The third gap of the optical superlattice 5 cos 6x − 4 cos 8x + 6 cos 10x

An atom on the infinite line has H = −d²/dx² + V with V = 5 cos 6x − 4 cos 8x + 6 cos 10x, of period π, in recoil units. Bound the gap between bands 3 and 4.

Bounds are rounded outwards (lower ones down, upper ones up). Percentages, and bounds on the gap for this V, come from the printed numbers.

V is even, so by Floquet theory gap n lies between the levels aₙ and bₙ that grow out of cos nx and sin nx. Here they are a₃ and b₃, of antiperiod π. Adding the amplitudes gives V ≥ v = −15.

a₃ is the second level among cos x, cos 3x, cos 5x, …, where
V cos x = 2.5 cos 5x + 0.5 cos 7x + cos 9x + 3 cos 11x
V cos 3x = 2.5 cos 3x − 2 cos 5x + 3 cos 7x + 2.5 cos 9x − 2 cos 11x + 3 cos 13x
V cos 5x = 2.5 cos x − 2 cos 3x + 3 cos 5x + 2.5 cos 11x − 2 cos 13x + 3 cos 15x
V cos 7x = 0.5 cos x + 3 cos 3x + 2.5 cos 13x − 2 cos 15x + 3 cos 17x
Twice the mean of f(H − E)g, for f and g up to cos 7x, is the matrix

  [1 − E, 0, 2.5, 0.5]
  [0, 11.5 − E, −2, 3]
  [2.5, −2, 28 − E, 0]
  [0.5, 3, 0, 49 − E]

At E = 11.04 its pivots in Gaussian elimination (exact in sign) are −10.0, 0.460, 8.89 and −1.09. As two are negative, min–max gives a₃ < 11.04. On the omitted waves H − E ≥ q² + v − E, where q ≥ 9 is the wave number. So the Schur complement is at least the matrix minus Σ uuᵀ/(q² + v − E), with u each wave's column of couplings. For the lower bound take E = 10.84:

omitted | u | denominator
cos 9x | (1, 2.5, 0, 0) | 81 − 15 − 10.84 = 55.16
cos 11x | (3, −2, 2.5, 0) | 121 − 15 − 10.84 = 95.16
cos 13x | (0, 3, −2, 2.5) | 169 − 15 − 10.84 = 143.16
cos 15x | (0, 0, 3, −2) | 225 − 15 − 10.84 = 199.16
cos 17x | (0, 0, 0, 3) | 289 − 15 − 10.84 = 263.16

The entries that change are
(1, 1): −9.84 − 1/55.16 − 9/95.16 ≈ −9.95271
(1, 2): 0 − 2.5/55.16 + 6/95.16 ≈ 0.01773
(1, 3): 2.5 − 7.5/95.16 ≈ 2.42119
(2, 2): 0.66 − 6.25/55.16 − 4/95.16 − 9/143.16 ≈ 0.44179
(2, 3): −2 + 5/95.16 + 6/143.16 ≈ −1.90555
(2, 4): 3 − 7.5/143.16 ≈ 2.94761
(3, 3): 17.16 − 6.25/95.16 − 4/143.16 − 9/199.16 ≈ 17.02119
(3, 4): 0 + 5/143.16 + 6/199.16 ≈ 0.06505
(4, 4): 38.16 − 6.25/143.16 − 4/199.16 − 9/263.16 ≈ 38.06206

The pivots become −9.95, 0.442, 9.43 and 0.831. As only one is negative, a₃ ≥ 10.84.

b₃ is the second level among sin x, sin 3x, sin 5x, …, where
V sin x = −2.5 sin 5x + 4.5 sin 7x − 5 sin 9x + 3 sin 11x
V sin 3x = −2.5 sin 3x + 2 sin 5x − 3 sin 7x + 2.5 sin 9x − 2 sin 11x + 3 sin 13x
V sin 5x = −2.5 sin x + 2 sin 3x − 3 sin 5x + 2.5 sin 11x − 2 sin 13x + 3 sin 15x
V sin 7x = 4.5 sin x − 3 sin 3x + 2.5 sin 13x − 2 sin 15x + 3 sin 17x
Up to sin 7x the matrix is

  [1 − E, 0, −2.5, 4.5]
  [0, 6.5 − E, 2, −3]
  [−2.5, 2, 22 − E, 0]
  [4.5, −3, 0, 49 − E]

At E = 6.11 its pivots are −5.11, 0.390, 6.86 and −1.57. As two are negative, b₃ < 6.11. For the lower bound take E = 5.93:

omitted | u | denominator
sin 9x | (−5, 2.5, 0, 0) | 81 − 15 − 5.93 = 60.07
sin 11x | (3, −2, 2.5, 0) | 121 − 15 − 5.93 = 100.07
sin 13x | (0, 3, −2, 2.5) | 169 − 15 − 5.93 = 148.07
sin 15x | (0, 0, 3, −2) | 225 − 15 − 5.93 = 204.07
sin 17x | (0, 0, 0, 3) | 289 − 15 − 5.93 = 268.07

The entries that change are
(1, 1): −4.93 − 25/60.07 − 9/100.07 ≈ −5.43612
(1, 2): 0 + 12.5/60.07 + 6/100.07 ≈ 0.26805
(1, 3): −2.5 − 7.5/100.07 ≈ −2.57495
(2, 2): 0.57 − 6.25/60.07 − 4/100.07 − 9/148.07 ≈ 0.36520
(2, 3): 2 + 5/100.07 + 6/148.07 ≈ 2.09049
(2, 4): −3 − 7.5/148.07 ≈ −3.05065
(3, 3): 16.07 − 6.25/100.07 − 4/148.07 − 9/204.07 ≈ 15.93643
(3, 4): 0 + 5/148.07 + 6/204.07 ≈ 0.06317
(4, 4): 43.07 − 6.25/148.07 − 4/204.07 − 9/268.07 ≈ 42.97462

The pivots become −5.44, 0.378, 6.97 and 2.74. As only one is negative, b₃ ≥ 5.93.

So 4.73 ≤ a₃ − b₃ ≤ 5.11. With other numbers of waves in each sector:

waves | b₃ | a₃ | uncertainty/gap | time
2 | [5.56, 6.51] | [8.8, 11.6] | 76% | 2 ms
3 | [5.88, 6.27] | [10.68, 11.27] | 20% | 2 ms
4 | [5.93, 6.11] | [10.84, 11.04] | 7.7% | 8 ms
5 | [5.94, 6.06] | [10.869, 10.945] | 4.0% | 3 ms
6 | [5.952, 6.028] | [10.873, 10.921] | 2.5% | 15 ms
7 | [5.9594, 5.9610] | [10.87786, 10.87881] | 0.052% | 2 ms
8 | [5.95953, 5.95988] | [10.87792, 10.87810] | 0.011% | 2 ms
9 | [5.959548, 5.959648] | [10.87792, 10.87804] | 0.0045% | 3 ms
10 | [5.959551, 5.959582] | [10.877931, 10.877949] | 0.0010% | 3 ms

The gap therefore lies in [4.918349, 4.918398]. Against a₃ ≈ 10.8779, the upper bound from four waves, 11.0335, is 0.1556 too high and the lower one, 10.8450, is 0.0329 too low. Using the smallest denominator throughout would leave it 0.1303 too low. Aronszajn's projection of V − v on the same waves leaves it 0.0305 too low.

Perturbatively, a₃ − b₃ is about twice the amplitude for scattering from wave number −3 to 3. Keeping only forward steps:
−3 → 3: 2.5
Twice that is about 5.00, which is 1.02 times the true value.

Changing one amplitude:

amplitude of cos 10x | a₃ − b₃
−6 | [4.83, 4.84]
0 | [4.93, 4.94]
3 | [4.94, 4.95]
6 | [4.91, 4.92]
12 | [4.79, 4.80]
18 | [4.58, 4.59]